Is there a gap in a chain of 4 species with biased exchange?

Each site of an infinite chain has the states |0⟩, |1⟩, |2⟩, |3⟩, and H = Σhᵢ, where hᵢ acts on 2 consecutive sites as P₁ + P₂ + P₃ + P₄ + P₅ + P₆ + P₇, with orthogonal projectors on
P₁: |01⟩ − 2|10⟩
P₂: 2|02⟩ − |20⟩
P₃: |03⟩ − 2|30⟩
P₄: 2|12⟩ − |21⟩
P₅: 2|13⟩ − |31⟩
P₆: 2|23⟩ − |32⟩
P₇: the span of |11⟩, |22⟩, |33⟩
Bound Δ, the infimum of the positive spectrum over all finite defects and domain walls between zero-energy states.

All bounds are rounded outwards (lower ones down, upper ones up). The percentage width comes from the printed bounds.

The moves conserve the counts N(1), N(2) and N(3). Up to period 3, the repeating pattern on which no term acts is 0.

Upper bounds. H maps a finite defect in such patterns only to other shapes and positions of it, and any positive level among these is at least Δ (z is the Bloch phase per step, tried at ±1). A search of hundreds of defects for low levels gave these examples:
- …000 1 000… only hops, in steps of 1. On it 5H = 5 − 2z − 2z⁻¹. At z = 1 this is 1/5.
- …000 23 000… reaches more than 1000 shapes. Keeping 3, 10, 40, 200, 1000 of them, always adding the narrowest neighbour (widths up to 3, 6, 21, 101, 501), and minimizing ⟨H²⟩/⟨H⟩, which ignores zero modes, gives Δ ≤ 0.516, 0.101, 0.0842, 0.0842, 0.0842, the last at z = 1.

On 3 sites, h₁+h₂ splits the strings on which it acts into connected classes:
001 010 100 (and 2 more with this spectrum): [[1,−2,0], [−2,5,−2], [0,−2,4]]/5, eigenvalues 0, 3/5, 7/5
011 101 110 (and 8 more with this spectrum): [[6,−2,0], [−2,5,−2], [0,−2,9]]/5, eigenvalues 3/5, 7/5, 2
012 021 102 120 201 210 (and 2 more with this spectrum): [[5,−2,−2,0,0,0], [−2,5,0,0,−2,0], [−2,0,8,−2,0,0], [0,0,−2,5,0,−2], [0,−2,0,0,2,−2], [0,0,0,−2,−2,5]]/5, eigenvalues 0, 3/5 (×2), 7/5 (×2), 2
023 032 203 230 302 320: [[8,−2,−2,0,0,0], [−2,2,0,0,−2,0], [−2,0,2,−2,0,0], [0,0,−2,8,0,−2], [0,−2,0,0,8,−2], [0,0,0,−2,−2,2]]/5, characteristic polynomial x(x − 2)(25x² − 50x + 12)², eigenvalues 0, (5 − √13)/5 (×2), (5 + √13)/5 (×2), 2
111 (and 2 more with this spectrum): 2

Lower bounds. Let εₘ be the least nonzero level of m consecutive terms with open ends. Terms more than 1 apart commute, so their products are ≥ 0, and ‖h‖ ≤ 1. Squaring the block and adding its translates, as Knabe did, then gives Δ ≥ (mεₘ − 1)/(m − 1), which no length below makes positive. More flexibly, a semidefinite program makes Σᵢⱼhᵢhⱼ/(m − |i − j|) − γΣhᵢ/m + Y⊗1 − 1⊗Y ≥ 0 on the block, where Y acts on the excited states of m − 1 terms, within each class of strings that they connect. Over all translates Y cancels and only distant products are missing, so H² ≥ γH and Δ ≥ γ.
m | largest matrix | εₘ ≥ | in the class of | unknowns in Y | γ | seconds
2 | 6 | 0.2788 | 023 | 9 | fails (≈ −0.44) | 0.02
3 | 24 | 0.1322 | 0023 | 126 | fails (≈ −0.043) | 0.07
4 | 60 | 0.0908 | 00023 | 1413 | 0.0392 | 1
5 | 180 | 0.0781 | 000023 | – | not run | 0.3

What mattered at m = 4. Each version of that inequality is limited by a worst block state (uncertified), whose products at distance 0, 1, … add up to about the best γ, in units of its energy. With Y = 0 it has 14, 36, 36, 14% of its energy on successive terms, whereas Y forces equal shares.
version | % of its energy in the leading parts of h | products by distance | γ
Y = 0 | P₆: 40, P₂: 30, P₃: 30 | 1.000, −1.234, 0.042, 0.003 | none
no products beyond distance 1 | P₆: 46, P₂: 27, P₃: 27 | 1.000, −1.151 | none
full | P₆: 40, P₂: 30, P₃: 30 | 1.0000, −1.0719, 0.0889, 0.0223 | 0.0392

So 0.0392 ≤ Δ ≤ 0.0842, a width of 53% of the upper bound.